Frustrating spins 1/2 on a 13-site fragment of the face-centred cubic lattice

All 13 sites have spin s = 1/2. H = Σ J Sᵢ·Sⱼ over 22 bonds:
J = 1 on 1–4, 2–4, 3–4, 4–7, 4–8, 4–9, 5–10, 6–10, 7–10, 10–11, 10–12, 10–13
J = x on 1–2, 3–7, 3–8, 5–6, 6–7, 6–11, 7–8, 7–11, 8–9, 12–13
As x rises from 0, bound the first point x* at which the ground state's total spin changes.

Bounds are rounded outwards (lower ones down, upper ones up), and the intercepts and slopes of the states' lines are rounded up. Percentages come from the printed bounds.

Write H = A + xB. For x ≤ 0, Lieb–Mattis applies to the sublattices {1,2,3,5…9,11,12,13} and {4,10}, of spins 11×1/2 = 11/2 and 2×1/2 = 1, so S = 9/2. Let E be the lowest energy with S = 9/2, and F that of the other 6 sectors. Certified diagonalization (0.2 s) gives, at x = 0:
S | multiplets | energy ≥ | slope ⟨B⟩ ≤
1/2 | 429 | −3.614 | 1.580
3/2 | 572 | −3.709 | 1.808
5/2 | 429 | −3.803 | 2.031
7/2 | 208 | −3.894 | 2.250
9/2 | 65 | −3.983 | 2.466
11/2 | 12 | −0.597 | 2.459
13/2 | 1 | 2.999 | 2.501

Split B into solvable pieces, with S(…) summing spins:
  0.5 S(3,7,8)² ≥ 0.5×(1/2)×(3/2) = 0.375; likewise S(6,7,11)²
  S₁·S₂ ≥ −(1/2)×(1/2 + 1) = −0.75; likewise S₁₂·S₁₃
  S₅·S₆ ≥ −(1/2)×(1/2 + 1) = −0.75; likewise S₈·S₉
Subtract the squares' s(s+1) terms, 3×0.75 = 2.25. So B ≥ 2×0.375 − 2×0.75 − 2×0.75 − 2.25 = −4.5. By Weyl, F ≥ −3.894 − 4.5x while E's state at x = 0 gives E ≤ −3.982 + 2.466x, so x* ≥ 0.088/6.966 ≥ 0.0126.

E and F are concave, so they lie above their chords and below their states' lines ⟨A⟩ + x⟨B⟩. The spin holds while one of E's lines is under F's chords, and has changed once one of F's lines is under E's chords. A coarse scan first finds the spin changed at x = 0.5, so start there.
x = 0.5: E ≥ −2.754 with line −3.977 + 2.447x, and F ≥ −3.699 (S = 5/2) with line −2.959 − 1.476x.
  −3.982 + 2.466x minus F's chord is −0.088 at 0 and 0.95 at 0.5, so x* ≥ 0.5×0.088/1.038 ≥ 0.042.
  −2.959 − 1.476x minus E's chord is 1.024 at 0 and −0.943 at 0.5, so x* ≤ 0.5×1.024/1.967 ≤ 0.27.
x = 0.2: E ≥ −3.491 with line −3.982 + 2.461x, and F ≥ −3.454 (S = 7/2) with line −3.87 + 2.089x.
  [0, 0.2] is safe: at worst, at 0.2, −3.489 < −3.454.
  −3.982 + 2.461x minus F's chord is −0.0358 at 0.2 and 0.9475 at 0.5, so x* ≥ 0.2 + 0.3×0.0358/0.9833 ≥ 0.210.
  −2.959 − 1.476x minus E's chord is 0.2368 at 0.2 and −0.943 at 0.5, so x* ≤ 0.2 + 0.3×0.2368/1.1798 ≤ 0.261.
x = 0.28: E ≥ −3.294 with line −3.981 + 2.458x, and F ≥ −3.383 (S = 5/2) with line −3.031 − 1.254x.
  −3.982 + 2.461x minus F's chord is −0.0358 at 0.2 and 0.09008 at 0.28, so x* ≥ 0.2 + 0.08×0.0358/0.12588 ≥ 0.222.
  −3.031 − 1.254x minus E's chord is 0.2092 at 0.2 and −0.08812 at 0.28, so x* ≤ 0.2 + 0.08×0.2092/0.29732 ≤ 0.257.
x = 0.24: E ≥ −3.392 with line −3.981 + 2.459x, and F ≥ −3.377 (S = 7/2) with line −3.752 + 1.567x.
  [0.2, 0.24] is safe: at worst, at 0.24, −3.391 < −3.377.
  −3.982 + 2.461x minus F's chord is −0.01436 at 0.24 and 0.09008 at 0.28, so x* ≥ 0.24 + 0.04×0.01436/0.10444 ≥ 0.245.
x = 0.26: E ≥ −3.3426 with line −3.9816 + 2.4582x, and F ≥ −3.3603 (S = 5/2) with line −3.1232 − 0.9114x.
  −3.9816 + 2.4582x minus F's chord is −0.014632 at 0.24 and 0.017832 at 0.26, so x* ≥ 0.24 + 0.02×0.014632/0.032464 ≥ 0.2490.
  −3.1232 − 0.9114x minus E's chord is 0.050064 at 0.24 and −0.017564 at 0.26, so x* ≤ 0.24 + 0.02×0.050064/0.067628 ≤ 0.2549.
x = 0.252: E ≥ −3.3623 with line −3.9817 + 2.4585x, and F ≥ −3.3603 (S = 7/2) with line −3.6533 + 1.1633x.
  [0.24, 0.252] is safe: at worst, at 0.252, −3.362 < −3.361.
  −3.9817 + 2.4585x minus F's chord is −0.001858 at 0.252 and 0.01781 at 0.26, so x* ≥ 0.252 + 0.008×0.001858/0.019668 ≥ 0.2527.
  −3.6533 + 1.1633x minus E's chord is 0.0021516 at 0.252 and −0.008242 at 0.26, so x* ≤ 0.252 + 0.008×0.0021516/0.0103936 ≤ 0.2537.
x = 0.254: E ≥ −3.3574 with line −3.9817 + 2.4584x, and F ≥ −3.3587 (S = 7/2) with line −3.4491 + 0.3563x.
  −3.9817 + 2.4584x minus F's chord is −0.0018832 at 0.252 and 0.0014336 at 0.254, so x* ≥ 0.252 + 0.002×0.0018832/0.0033168 ≥ 0.2531.
  −3.4491 + 0.3563x minus E's chord is 0.0029876 at 0.252 and −0.0011998 at 0.254, so x* ≤ 0.252 + 0.002×0.0029876/0.0041874 ≤ 0.2535.

So 0.2531 ≤ x* ≤ 0.2535. The width is 0.16% of the lower end, and Weyl's bound reached 5.0% of that end. To first order in x, S = 7/2 would cross at (−3.894 + 3.983)/(2.466 − 2.25) ≈ 0.412. Classical spins start to cant near 0.250. Further diagonalization finds a ground state with S = 7/2 at x = 0.254; S = 5/2 at x = 0.5; S = 1/2 at x = 1, 1.5, 2, 3, 5 and 10.